Eleven impenetrable particles of unequal masses

Point particles of masses 2, 3, 6, 6, 3, 6, 3, 2, 3, 3 and 3 keep that order in a hard box of length 1. H = −Σ(1/mᵢ)∂ᵢ², and ψ vanishes at every contact, so this is a billiard in an 11-simplex. Bound its ground energy E, in units of π².

Bounds are rounded outwards (lower ones down, upper ones up). Percentages come from the printed bounds.

Equal masses m are free fermions with E = 506/m, and adding mass lowers E, so 253/3 ≤ E ≤ 253.

Let s₀, …, s₁₁ be the gaps. Their product φ is positive, and its local energy Hφ/φ, whose minimum is a lower bound (Barta), is 1/(s₀s₁) + 2/(3s₁s₂) + 1/(3s₂s₃) + 1/(3s₃s₄) + 2/(3s₄s₅) + 1/(3s₅s₆) + 2/(3s₆s₇) + 1/(s₇s₈) + 2/(3s₈s₉) + 2/(3s₉s₁₀) + 2/(3s₁₀s₁₁). Apply AM–GM with the weights (8, 5, 4, 4, 6, 3, 5, 6, 5, 5, 7)/58. The resulting monomial is least at s = (8, 13, 9, 8, 10, 9, 8, 11, 11, 10, 12, 7)/116, so π²E ≥ 8×58³/(7⁷·8²⁴·9¹⁸·10²⁰·11²²·12¹⁸·13¹³·15²⁰·16⁸·18⁹·21⁷·24⁸)^(1/58), or E ≥ 96.92.

Dropping the kinetic energy of every (k + 1)-th particle turns it into a wall that may stand anywhere. A block between walls costs e/length², and by Hölder the blocks together cost at least (Σ∛e)³. Unequal blocks are triangles and tetrahedra, certified by finite elements. Their e and all cube roots are rounded down.

k | frozen particles | blocks' masses and e | cost
1 | 1, 3, 5, 7, 9, 11 | (3) 1/3; (6) 1/6; (6) 1/6; (2) 1/2; (3) 1/3 | (0.693 + 0.550 + 0.550 + 0.793 + 0.693)³ ≥ 35.25
1 | 2, 4, 6, 8, 10 | (2) 1/2; (6) 1/6; (3) 1/3; (3) 1/3; (3) 1/3; (3) 1/3 | (0.793 + 0.550 + 0.693 + 0.693 + 0.693 + 0.693)³ ≥ 69.68
2 | 1, 4, 7, 10 | (3, 6) 1.214; (3, 6) 1.214; (2, 3) 2.062; (3) 1/3 | (1.066 + 1.066 + 1.272 + 0.693)³ ≥ 68.76
2 | 2, 5, 8, 11 | (2) 1/2; (6, 6) 5/6; (6, 3) 1.214; (3, 3) 5/3 | (0.793 + 0.941 + 1.066 + 1.185)³ ≥ 63.28
2 | 3, 6, 9 | (2, 3) 2.062; (6, 3) 1.214; (3, 2) 2.062; (3, 3) 5/3 | (1.272 + 1.066 + 1.272 + 1.185)³ ≥ 110.2
3 | 1, 5, 9 | (3, 6, 6) 3.054; (6, 3, 2) 4.415; (3, 3) 5/3 | (1.450 + 1.640 + 1.185)³ ≥ 78.12
3 | 2, 6, 10 | (2) 1/2; (6, 6, 3) 3.054; (3, 2, 3) 5.325; (3) 1/3 | (0.793 + 1.450 + 1.746 + 0.693)³ ≥ 102.6
3 | 3, 7, 11 | (2, 3) 2.062; (6, 3, 6) 2.964; (2, 3, 3) 5.427 | (1.272 + 1.436 + 1.757)³ ≥ 89.01
3 | 4, 8 | (2, 3, 6) 4.415; (3, 6, 3) 3.907; (3, 3, 3) 14/3 | (1.640 + 1.575 + 1.671)³ ≥ 116.6

Each particle moves in k of its k + 1 rows, so E ≥ 35.25 + 69.68 ≥ 104.9, E ≥ (68.76 + 63.28 + 110.2)/2 ≥ 121.1 and E ≥ (78.12 + 102.6 + 89.01 + 116.6)/3 ≥ 128.7. From above, try Πsᵃ, with a power a for each gap.

gap | adjacent Σ1/m | a | Σ(1/m)/(2a − 1) | mean s
s₀ | 1/2 | 3/2 | 1/4 | 4/48.5 = 0.082
s₁ | 1/2 + 1/3 = 5/6 | 7/4 | 1/3 | 4.5/48.5 = 0.093
s₂ | 1/3 + 1/6 = 1/2 | 3/2 | 1/4 | 4/48.5 = 0.082
s₃ | 1/6 + 1/6 = 1/3 | 5/4 | 2/9 | 3.5/48.5 = 0.072
s₄ | 1/6 + 1/3 = 1/2 | 3/2 | 1/4 | 4/48.5 = 0.082
s₅ | 1/3 + 1/6 = 1/2 | 3/2 | 1/4 | 4/48.5 = 0.082
s₆ | 1/6 + 1/3 = 1/2 | 3/2 | 1/4 | 4/48.5 = 0.082
s₇ | 1/3 + 1/2 = 5/6 | 7/4 | 1/3 | 4.5/48.5 = 0.093
s₈ | 1/2 + 1/3 = 5/6 | 7/4 | 1/3 | 4.5/48.5 = 0.093
s₉ | 1/3 + 1/3 = 2/3 | 3/2 | 1/3 | 4/48.5 = 0.082
s₁₀ | 1/3 + 1/3 = 2/3 | 3/2 | 1/3 | 4/48.5 = 0.082
s₁₁ | 1/3 | 5/4 | 2/9 | 3.5/48.5 = 0.072

With Σ(2a + 1) = 48.5 and the fourth column's sum, Dirichlet's integral gives π²E ≤ 47.5×46.5×(121/36)/4. A polynomial factor improves on it:

degree | terms | E ≤ | excess over 128.7 | time
0 | 1 | 188.1 | 46% | 9 ms
1 | 12 | 186.9 | 45% | 10 ms
2 | 78 | 173.5 | 35% | 30 ms
3 | 364 | 170.0 | 32% | 0.4 s

So 128.7 ≤ E ≤ 170.0, where the lower bound is that of k = 3. The last trial state has the mean gaps (0.079, 0.094, 0.080, 0.070, 0.080, 0.080, 0.080, 0.095, 0.096, 0.088, 0.088, 0.070).